Second-order bounds on the double occupancy of C4 in oxazole

Oxazole, C₃H₃NO, is the planar ring O–CH–N–CH–CH, numbered 1 to 5 in that order. The ring atoms lie on a circle in the yz plane, with z pointing from its centre to O1 and numbers increasing from +z towards +y, and outside bonds are radial. It has O1–C2 = 1.35, C2–N3 = 1.30, N3–C4 = 1.37, C4–C5 = 1.38, C5–O1 = 1.34 and C–H = 1.09 Å. Ĥ is the Coulomb Hamiltonian of 6 π electrons (30 more are frozen) in 5 orbitals: π₁² π₂² π₃² of Hartree–Fock (RHF) in cc-pVDZ, and the 2 virtual π combinations closest to the STO-3G space. Its rounded integrals define a finite-basis problem, not the continuum one. Energies are in Eh, with totals counted from E(RHF) = −244.641 Eh. The Fock levels are π₁ −0.662 (57% on O1), π₂ −0.447 (46% on N3), π₃ −0.337 (40% on C5), π₄ 0.235 (37% on C2) and π₅ 0.328 (39% on C4). Percentages are uncertified weights of orbitals on atoms and, below, of vectors in excitations i → a of the RHF determinant (only the largest are listed).

ψ is the lowest of 50 ¹A′ states (in Cs), and A is the double occupancy of C4, n↑n↓ in its atomic π orbital. Operators are projected on these states. Atomic orbitals are the valence STO-3G functions, projected on the active orbitals and Löwdin-orthogonalized. Enclose ⟨A⟩ in ψ with a width quadratic in the error of the trial states φ: the normalized Møller–Plesset wavefunctions through a given order. A sharp floor under the second level may be used. Bounds are rounded outwards. Widths are taken from the printed bounds; other table entries, intermediate steps and diagnostics use unrounded values.

As exceptions, shares of the width and ratios quoted in the text come from the printed numbers. The bound s on the sine of φ's angle to ψ is rounded up.

On the ¹A′ states, verified factorizations give A₋ = 0 ≤ A ≤ A₊ = 1. The second ¹A′ level (30% π₃ → π₅), rounded down, is β = 0.271. A verified Cholesky factorization of Ĥ − β plus a rank-one term proves that only ψ lies below it (this step needs the whole matrix, and is not timed below). Let E and a be the means in φ, r = (Ĥ − E)φ, σ = ‖r‖ and f = (A − a)φ. By Temple and Eckart, the sine of φ's angle to ψ is at most s = σ/√(σ² + (β − E)²).

For x ⊥ φ, subtracting [Ĥ, |x⟩⟨φ| − |φ⟩⟨x|] from A leaves ⟨A⟩ unchanged since ψ is an eigenstate (the hypervirial theorem). In φ, the mean becomes a′ = a − 2⟨r, x⟩ and the spread ρ = ‖f − Kx‖, where K is Ĥ − E projected off φ. Splitting ψ along and across φ then puts ⟨A⟩ between a′ ∓ 2sρ + s²(A∓ − a′ ∓ 2σ‖x‖), and solving Kx ≈ f removes the term linear in s.

Order 4 has E = −0.0528 and σ = 0.01016, so s = 0.01016/√(0.01016² + 0.3238²) ≈ 0.0314. It has a = 0.21636, ‖f‖ = 0.4118 and ⟨r, f⟩ = 0.00123. On f, K has mean 0.62482 and root mean square 0.65636, so the best multiple is x = (0.62482/0.65636²) f = 1.45 f, with ρ = 0.4118×√(1 − (0.62482/0.65636)²) ≈ 0.126. With x minimizing ρ among m vectors f, Kf, …:
m | ms | ρ | ‖x‖ | a′ | 2sρ | lower | upper
0 | – | 0.412 | 0 | 0.21636 | 0.0258 | 0.190 | 0.243
1 | 0.2 | 0.126 | 0.597 | 0.21280 | 0.00791 | 0.204 | 0.222
2 | 0.7 | 0.0435 | 0.714 | 0.21253 | 0.00273 | 0.2095 | 0.2161
4 | 1 | 0.00751 | 0.744 | 0.21255 | 0.000471 | 0.2118 | 0.2139
8 | 2 | 0.000330 | 0.746 | 0.21253 | 2.07×10⁻⁵ | 0.2122 | 0.2134
16 | 2 | 7.80×10⁻⁷ | 0.746 | 0.21253 | 4.89×10⁻⁸ | 0.2123 | 0.2134

At m = 8 the bounds are 0.21253 − 2.07×10⁻⁵ − 0.000983×(0.213 + 0.015) and 0.21253 + 2.07×10⁻⁵ + 0.000983×(0.787 + 0.015). The two terms in ρ are then 3.5% of the width, against 97% at m = 0. The last x is 28% π₃ → π₅, 26% π₂ → π₅ and 13% π₃ → π₄, and its largest contributions to a′ − a are −0.00086 (π₂ π₃ → π₄ π₅), −0.00050 (π₂² π₃² → π₄² π₅²) and −0.00046 (π₃² → π₄²).

Diagonalization gives 0.2125179, from which these errors are counted. Each row uses the first m within 15% of its best width (before clipping to A's range), and the last column divides its width by 0.0688, the distance from RHF's 0.2813 to the uncertified true 0.2125 (A₋ or A₊ marks a bound no better than that):
φ | dimension | σ | s | error of a | of the last a′ | width at m = 0 | m used | lower | upper | relative width
RHF | 1 | 0.212 | 0.617 | 0.069 | −0.0049 | 1.0 | 4 | A₋ | 0.68 | 9.9
order 1 | 28 | 0.0871 | 0.268 | 0.031 | 0.00044 | 0.53 | 4 | 0.18 | 0.29 | 1.6
order 2 | 50 | 0.0413 | 0.128 | 0.015 | 0.00024 | 0.24 | 8 | 0.208 | 0.227 | 0.28
order 3 | 50 | 0.0204 | 0.0631 | 0.0077 | 6.6×10⁻⁵ | 0.12 | 8 | 0.2115 | 0.2159 | 0.064
order 4 | 50 | 0.0102 | 0.0314 | 0.0038 | 1.4×10⁻⁵ | 0.053 | 8 | 0.2122 | 0.2134 | 0.017
order 6 | 50 | 0.00240 | 0.00741 | 0.00087 | 3.5×10⁻⁷ | 0.013 | 16 | 0.212506 | 0.212562 | 0.00081
order 8 | 50 | 0.000503 | 0.00156 | 0.00015 | <10⁻⁸ | 0.0027 | 16 | 0.2125174 | 0.2125199 | 3.6×10⁻⁵

From order 1 to order 8, s falls 170-fold, the plain width 200-fold and the corrected one 44000-fold. The RHF value, 0.28127055, is first excluded by order 2, and order 8 proves that correlation in this space lowers ⟨A⟩ by 0.0687506 to 0.0687532.